17 + 3 unequal charges on the sphere S² with the Coulomb repulsion 1/r

20 classical particles lie on the unit sphere in ℝ³: 17 of kind A with charge q = 1 and 3 of kind B with charge q = 6. A pair at chord distance r has the energy qq′ times 1/r. Enclose the lowest total energy E₀.

Bounds are rounded outwards (lower ones down, upper ones up). Unless stated otherwise, gaps come from the printed bounds.

With t = x·y = 1 − r²/2, two unit charges have f(t) = 1/(2 − 2t)^(1/2). The zonal polynomials of S² are P₁ = t, P₂ = (3t² − 1)/2, P₃ = (5t³ − 3t)/2, P₄ = (35t⁴ − 30t² + 3)/8, … By the addition theorem, Σ_ij z_i z_j P_k(t_ij) ≥ 0 for any weights z.

First take z = q. Then any h = Σ c_k P_k ≤ f with c₁, c₂, … ≥ 0 gives E₀ ≥ [1225c₀ − 125h(1)]/2, as Σq = 35 and Σq² = 125. That is the Delsarte–Yudin problem for M = 49/5 ≈ 9.8 equal particles. If their low multipoles vanished, a particle's partners would have Σ t^j = M⟨t^j⟩ − 1, with the uniform average ⟨t^j⟩, that is −1, 2.2667, −1, 0.96, −1, … The best h of degree m touches f at the nodes t of their Gauss or Radau rule, with weights w, and proves 62.5 Σ w f. The table uses the unrounded t and w.
m | t (w) | f(t) | lower bound
1 | −0.114 (8.8) | 0.6701 | 368.5
2 | −1 (2.09), 0.162 (6.71) | 0.5000, 0.7726 | 389.3
3 | −0.671 (3.88), 0.326 (4.92) | 0.5471, 0.8611 | 397.4
4 | −1 (0.48), −0.578 (3.67), 0.346 (4.64) | 0.5000, 0.5629, 0.8745 | 398.0

A single h touches f at the same t for all pairs, whatever their charges. Instead give pairs of the kinds a and b their own h_ab = c_ab + Σ G_k[a, b] P_k ≤ f. If the matrices G_k are positive semidefinite, each multipole term T_k = ½ Σ_ij q_i q_j G_k[a_i, a_j] P_k(t_ij) is nonnegative, and E is a constant plus Σ_pairs qq′(f − h_ab) + Σ T_k. A certificate of degree 4, checked in interval arithmetic, is
h_AA = 0.85223 + 0.6177 P₁ + 0.4132 P₂ + 0.2512 P₃ + 0.1033 P₄
h_AB = 0.81988 + 0.4928 P₁ + 0.2446 P₂ + 0.0906 P₃ + 0.0186 P₄
h_BB = 0.77769 + 0.3932 P₁ + 0.1448 P₂ + 0.0327 P₃ + 0.0034 P₄
The G_k pass an exact positivity test, with determinants 2.8×10⁻⁵, 2.2×10⁻⁶, 5.9×10⁻⁶, 5.3×10⁻⁶. The constant is qq′c_ab for each pair, less ½q² Σ_k G_k[a, a] for each particle:
E₀ ≥ 136 × 0.85223 + 306 × 0.81988 + 108 × 0.77769 − 8.5 × 1.3854 − 54 × 0.5741 = 407.99978.

Semidefinite programs give the best certificates. The middle columns are the dual optimum's nearest shell with at least 0.05 partners, as t (partners), and are uncertified.
degree | A around A | A around B | B around B | lower bound | seconds
1 | 0.041 (16) | −0.115 (17) | −0.296 (2) | 370.1 | 0.09
2 | 0.376 (13.09) | 0.15 (11.75) | −0.145 (2) | 392.8 | 0.1
4 | 0.691 (6.54) | 0.306 (10.02) | −0.116 (1.39) | 408.02 | 0.2
5 | 0.734 (4.97) | 0.369 (9.71) | −0.158 (0.92) | 410.19 | 0.2
7 | 0.773 (3.59) | 0.439 (8.36) | −0.5 (2) | 411.983 | 0.3
12 | 0.773 (3.51) | 0.449 (8.05) | −0.5 (2) | 412.080 | 0.7
20 | 0.774 (3.51) | 0.449 (8.05) | −0.5 (2) | 412.083 | 1.3

The best of 800 numerical descents (point group Cs) has its nearest pairs in these ranges (up to four in a row).
pairs | t (partners) | energy of all such pairs
A around A | 0.82 to 0.69 (3.65), 0.49 (0.12), 0.42 (0.24), 0.36 to 0.004 (4) | 113.6081
A around B | 0.51 to 0.37 (7.67), 0.02 to −0.13 (4.33), −0.19 (0.67), −0.5 (0.33) | 235.9660
B around B | −0.47 to −0.51 (2) | 62.7155
So 412.083 ≤ E₀ ≤ 412.290. Relative to the correlation energy (the 137.7 saved over random positions), the gap is 10% with a single h of degree 4, and with matrices 31% at degree 1, 14% at 2, 3.1% at 4, 1.5% at 5, 0.22% at 7, 0.15% at 12 and 0.15% at 20.

From unrounded values, the last gap comes from f − h on AA pairs (28%), f − h on AB pairs (14%), T₈ (12%), T₉ (11%) and other terms, each no larger (35% in all). In the degree-20 certificate, the top eigenvectors of G₁, G₂, …, times the charges, weight a B 4.46, 3.11, 1.7, 0.39, −0.67, −1.3, −1.37 times as much as an A, against the charge ratio 6.